A strict-correlation bound on the ground state of three electrons hopping on 8 sites of a kagome lattice

A finite lattice model has three spin-½ electrons, at most two per site. Along two unit vectors at 60°, the sites are A (4,0), B (3,1), C (4,1), D (2,2), E (1,3), F (2,3), G (0,4), H (2,4):

      A
     B C
    D
   E F
  G   H

The Coulomb pair energy 36/r is rounded to w = 36, 21, 18, 14, 12, 10, 10, 9 at squared distances r² = 1, 3, 4, 7, 9, 12, 13, 16. A pair on one site has w = 50. An attraction −w to each of B, C and H (−50 on the site itself) gives the rounded site energies v = A −82, B −100, C −100, D −75, E −53, F −75, G −40, H −78. With n_i counting the particles on site i, the Hamiltonian is Ĥ = T + Σ v_i n_i + W, where W is the total repulsion and T hops with amplitude −t = −10 along the bonds AB, AC, BC, BD, DE, DF, EF, EG, FH. E₀ is its lowest eigenvalue.

Bounds are rounded outwards (lower ones down, upper ones up). Gaps come from the printed numbers.

The pair energies are
   A  B  C  D  E  F  G  H
A 50 36 36 18 12 14  9 10
B    50 36 36 18 21 12 14
C       50 21 14 18 10 14
D          50 36 36 18 18
E             50 36 36 21
F                50 21 36
G                   50 18
H                      50

Upper bounds. Without hopping, the best configuration (list of occupied sites) is BCH, with repulsion 36 + 14 + 14 = 64 and site energy −278, so E₀ ≤ −214. A trial vector from diagonalizing 224 states of least |S_z| gives E₀ ≤ −252.87, with ⟨n⟩ = A 0.37, B 0.78, C 0.76, D 0.12, E 0.05, F 0.31, G 0.003, H 0.60 (rounding makes them total 2.99). Gaps are relative to the 38.87 that hopping gains.

Lower bounds. For any potential u, Ĥ = (T + Σ (v_i + u_i) n_i) + (W − Σ u_i n_i). The first part describes free fermions, and is at least the sum of its lowest filled levels, which are rounded down here. The second is classical, and is at least its minimum over the 112 configurations.
1. Take u = 0. The filled levels sum to −2·117.12 − 95.97 = −330.21. The classical minimum is 37, at AGH. So E₀ ≥ −293.21 (gap 104%).
2. Take u = −v, which leaves bare hopping. The filled levels sum to −2·25.43 − 19.07 = −69.93. The classical minimum is 64 − 278 = −214, at BCH. So E₀ ≥ −283.93 (gap 80%).
3. Take the mean field of the trial occupations, Σ_{j≠i} w_ij ⟨n_j⟩ + 25⟨n_i⟩, rounded and shifted: u = (36, 38, 36, 36, 17, 29, 0, 13). The filled levels sum to −2·80.36 − 71.12 = −231.84. The classical minimum is 46 − 85 = −39, at ADH. So E₀ ≥ −270.84 (gap 46%).
4. Maximize over u, which is Kohn–Sham theory with the strictly correlated functional, and round: u = (28, 35, 32, 21, 10, 17, 0, 6). The filled levels sum to −2·85.41 − 79.65 = −250.47. The classical minimum is 71 − 80 = −9, at ABF (tied with ABH, ACF, ADH, BCE, BCF, BCG and BCH). So E₀ ≥ −259.47 (gap 17%).

Before u is rounded, mixtures of the free ground states and of the classical minima share one density, A 0.30, B 0.75, C 0.71, D 0.23, E 0.08, F 0.38, G 0.005, H 0.54 (uncertified). The determinant of the filled levels is itself a trial state, with energy at most −249.6. The gap of 6.60 has two sources: the trial vector lies 1.61 above step 4's sum of levels and 4.99 above its classical minimum. Eight of the vector's likeliest configurations are
configuration | repulsion W | Σu | W − Σu above its minimum | probability
BCH | 36 + 14 + 14 = 64 | 73 | 0 | 0.217
BCF | 36 + 21 + 18 = 75 | 84 | 0 | 0.113
ABH | 36 + 10 + 14 = 60 | 69 | 0 | 0.095
ACH | 36 + 10 + 14 = 60 | 66 | 3 | 0.080
BBH | 50 + 14 + 14 = 78 | 76 | 11 | 0.075
CCH | 50 + 14 + 14 = 78 | 70 | 17 | 0.055
ACF | 36 + 14 + 18 = 68 | 77 | 0 | 0.049
ABF | 36 + 14 + 21 = 71 | 80 | 0 | 0.049

Changing the hopping, with u optimized anew and each gap relative to that hopping's gain:
t | E₀ ≥, with u = 0 | E₀ ≥, best u | E₀ ≤ | gap
1 | −264.3 | −216.44 | −214.61 | 300%
2 | −266.1 | −219.64 | −216.49 | 127%
8 | −283.7 | −247.82 | −241.98 | 21%
10 | −293.3 | −259.47 | −252.87 | 17%
20 | −355.2 | −323.72 | −314.23 | 9.5%
80 | −763.7 | −733.75 | −723.09 | 2.1%